One electron in C₂H₂¹³⁺, with neighbouring nuclei 0.5 bohr apart

Nuclei of charges 6, 6, 1 and 1 are fixed in order round a rectangle whose first side is 0.5 bohr and whose second is 4/3 as long. In atomic units and in the continuum, an electron has h = −∇²/2 − Σ Zₖ/rₖ. Bound its lowest level E.

Final and intermediate bounds are rounded outwards (lower ones down, upper ones up), with their coefficients rounded in the safe direction and distances between nuclei down. Gaps come from the printed bounds.

1. The united atom. With kinetic shares 3/7, 3/7, 1/14, 1/14, h is an average of atoms of charge 14, so E ≥ −14²/2 = −98.

2. One function on each nucleus. With K = (κ² − ∇²)/2, each 1/rₖ is K/κ on e^(−κrₖ) and at most K/(2κ) on its K-orthogonal complement (Coulomb Sturmians). In K's inner product their normalized overlap is S = (1 + κd)e^(−κd) at distance d. So h's nth level is at least −κ²/2 if Σ Zₖ + λₙ ≤ 2κ, where λₙ is the nth largest eigenvalue of SₖₗZₗ.
At κ = 10.2, S is at most 0.0372 (d = 0.5), 0.0087 (d = 0.5·4/3) and 0.0020 (d = 0.5·5/3), and λ₁ is at most the largest row sum with the weights 1, 1, 0.012, 0.012:
nuclei 1 and 2: 6 + 6·0.0372 + 0.012·0.0087 + 0.012·0.0020 ≤ 6.224
nuclei 3 and 4: 1 + (0.012·0.0372 + 6·0.0087 + 6·0.0020)/0.012 ≤ 6.388
As 14 + 6.388 ≤ 2·10.2, E ≥ −10.2²/2 = −52.02.

3. A ball around each nucleus. For any vector field F, −∇² ≥ div F − F². Take F outward, of size Z(1 − x²) with x = r/a, in disjoint balls of radius a, and zero outside. In a ball that leaves the potential −W, with W ≤ Z²(1 − x²)²/2 + 2Zx/a + Σ Zₖ/(dₖ − ax), summed over the other nuclei at distances dₖ. That sum is convex, so it lies below its chord. The resulting quartic is convex for x ≥ 0.6, and below that x² − x⁴/2 ≥ 0.82x². Outside the balls the attraction is harmonic, so it peaks on a surface, where it's below W. Hence E ≥ −max W.
Nuclei 1 and 2, a = 0.25: the chord runs from 6/0.5 + 1/0.6666 + 1/0.8333 ≤ 14.71 to 6/0.25 + 1/0.4166 + 1/0.5833 ≤ 28.12, so
W ≤ 32.71 + 61.41x − 36x² + 18x⁴ ≤ max(32.71 + 0.6·61.41 − 0.36·29.52, 76.12) = 76.12.
Nuclei 3 and 4, a = 0.25: the chord runs from 1/0.5 + 6/0.6666 + 6/0.8333 ≤ 18.21 to 1/0.25 + 6/0.4166 + 6/0.5833 ≤ 28.69, so
W ≤ 18.71 + 18.48x − x² + x⁴/2 ≤ max(18.71 + 0.6·18.48 − 0.36·0.82, 36.69) = 36.69.
So E ≥ −76.12.

4. A trial state. Put e^(−s) at nucleus 1, with s = 6r. Its kinetic energy is (1/2)·6², and its potential is 6·v(s), with v = 1/s − (1/s + 1)e^(−2s).
Charge 6 at the centre: v = 1.
Charge 6 at distance 0.5: s = 3 and v ≥ 0.33002.
Charge 1 at distance 0.5·4/3: s = 4 and v ≥ 0.24958.
Charge 1 at distance 0.5·5/3: s = 5 and v ≥ 0.19994.
So E ≤ (1/2)·6² − 6·(6 + 6·0.33002 + 0.24958 + 0.19994) ≤ −32.57.

Result: −52.02 ≤ E ≤ −32.57. Relative to the trial state's total binding, 32.57, the gaps are 201% (united atom), 59.7% (Sturmians) and 134% (balls). A Gaussian basis gives −35.55 (uncertified), 16.47 above the lower bound and 2.98 below the upper. The nuclei repel by 37/0.5 + 12/(0.5·4/3) + 12/(0.5·5/3) = 106.4, so the total is at least 54.38, above the −18 of separated nuclei.

Second case. Nuclei of charges 6, 6, 1 and 1 are fixed in order round a rectangle whose first side is 1.2 bohr and whose second is 4/3 as long.

1. The united atom. As in the last case.

2. A ball around each nucleus.
Nuclei 1 and 2, a = 0.6: the chord runs from 6/1.2 + 1/1.6 + 1/2 = 6.125 to 6/0.6 + 1 + 1/1.4 ≤ 11.72, so
W ≤ 24.125 + 25.60x − 36x² + 18x⁴ ≤ max(24.125 + 25.60²/(4·29.52), 31.725) ≤ 31.73.
Nuclei 3 and 4, a = 0.6: the chord runs from 1/1.2 + 6/1.6 + 6/2 ≤ 7.584 to 1/0.6 + 6 + 6/1.4 ≤ 11.96, so
W ≤ 8.084 + 7.710x − x² + x⁴/2 ≤ max(8.084 + 0.6·7.710 − 0.36·0.82, 15.294) ≤ 15.30.
So E ≥ −31.73.

3. A trial state. Put e^(−s) at nucleus 1, with s = 6r. Its kinetic energy is (1/2)·6², and its potential is 6·v(s), with v = 1/s − (1/s + 1)e^(−2s).
Charge 6 at the centre: v = 1.
Charge 6 at distance 1.2: s = 7.2 and v ≥ 0.13888.
Charge 1 at distance 1.6: s = 9.6 and v ≥ 0.10416.
Charge 1 at distance 2: s = 12 and v ≥ 0.083333.
So E ≤ (1/2)·6² − 6·(6 + 6·0.13888 + 0.10416 + 0.083333) ≤ −24.12.

Result: −31.73 ≤ E ≤ −24.12. Relative to the trial state's total binding, 24.12, the gaps are 306% (united atom) and 31.6% (balls). The nuclei repel by 37/1.2 + 12/1.6 + 12/2 ≥ 44.33, so the total is at least 12.6, above the −18 of separated nuclei.

Third case. Nuclei of charges 6, 6, 1 and 1 are fixed in order round a rectangle whose first side is 3 bohr and whose second is 4/3 as long.

1. The united atom. As in the last case.

2. A ball around each nucleus.
Nuclei 1 and 2, a = 1.5: the chord runs from 6/3 + 1/4 + 1/5 = 2.45 to 6/1.5 + 1/2.5 + 1/3.5 ≤ 4.686, so
W ≤ 20.45 + 10.24x − 36x² + 18x⁴ ≤ max(20.45 + 10.24²/(4·29.52), 12.69) ≤ 21.34.
Nuclei 3 and 4, a = 1.5: the chord runs from 1/3 + 6/4 + 6/5 ≤ 3.034 to 1/1.5 + 6/2.5 + 6/3.5 ≤ 4.781, so
W ≤ 3.534 + 3.081x − x² + x⁴/2 ≤ max(3.534 + 0.6·3.081 − 0.36·0.82, 6.115) ≤ 6.12.
So E ≥ −21.34.

3. A trial state. Put e^(−s) at nucleus 1, with s = 6r. Its kinetic energy is (1/2)·6², and its potential is 6·v(s), with v = 1/s − (1/s + 1)e^(−2s).
Charge 6 at the centre: v = 1.
Charge 6 at distance 3: s = 18 and v ≥ 0.055555.
Charge 1 at distance 4: s = 24 and v ≥ 0.041666.
Charge 1 at distance 5: s = 30 and v ≥ 0.033333.
So E ≤ (1/2)·6² − 6·(6 + 6·0.055555 + 0.041666 + 0.033333) ≤ −20.44.

Result: −21.34 ≤ E ≤ −20.44. Relative to the trial state's total binding, 20.44, the gaps are 379% (united atom) and 4.4% (balls). The nuclei repel by 37/3 + 12/4 + 12/5 ≥ 17.73, so the total is at least −3.61, above the −18 of separated nuclei.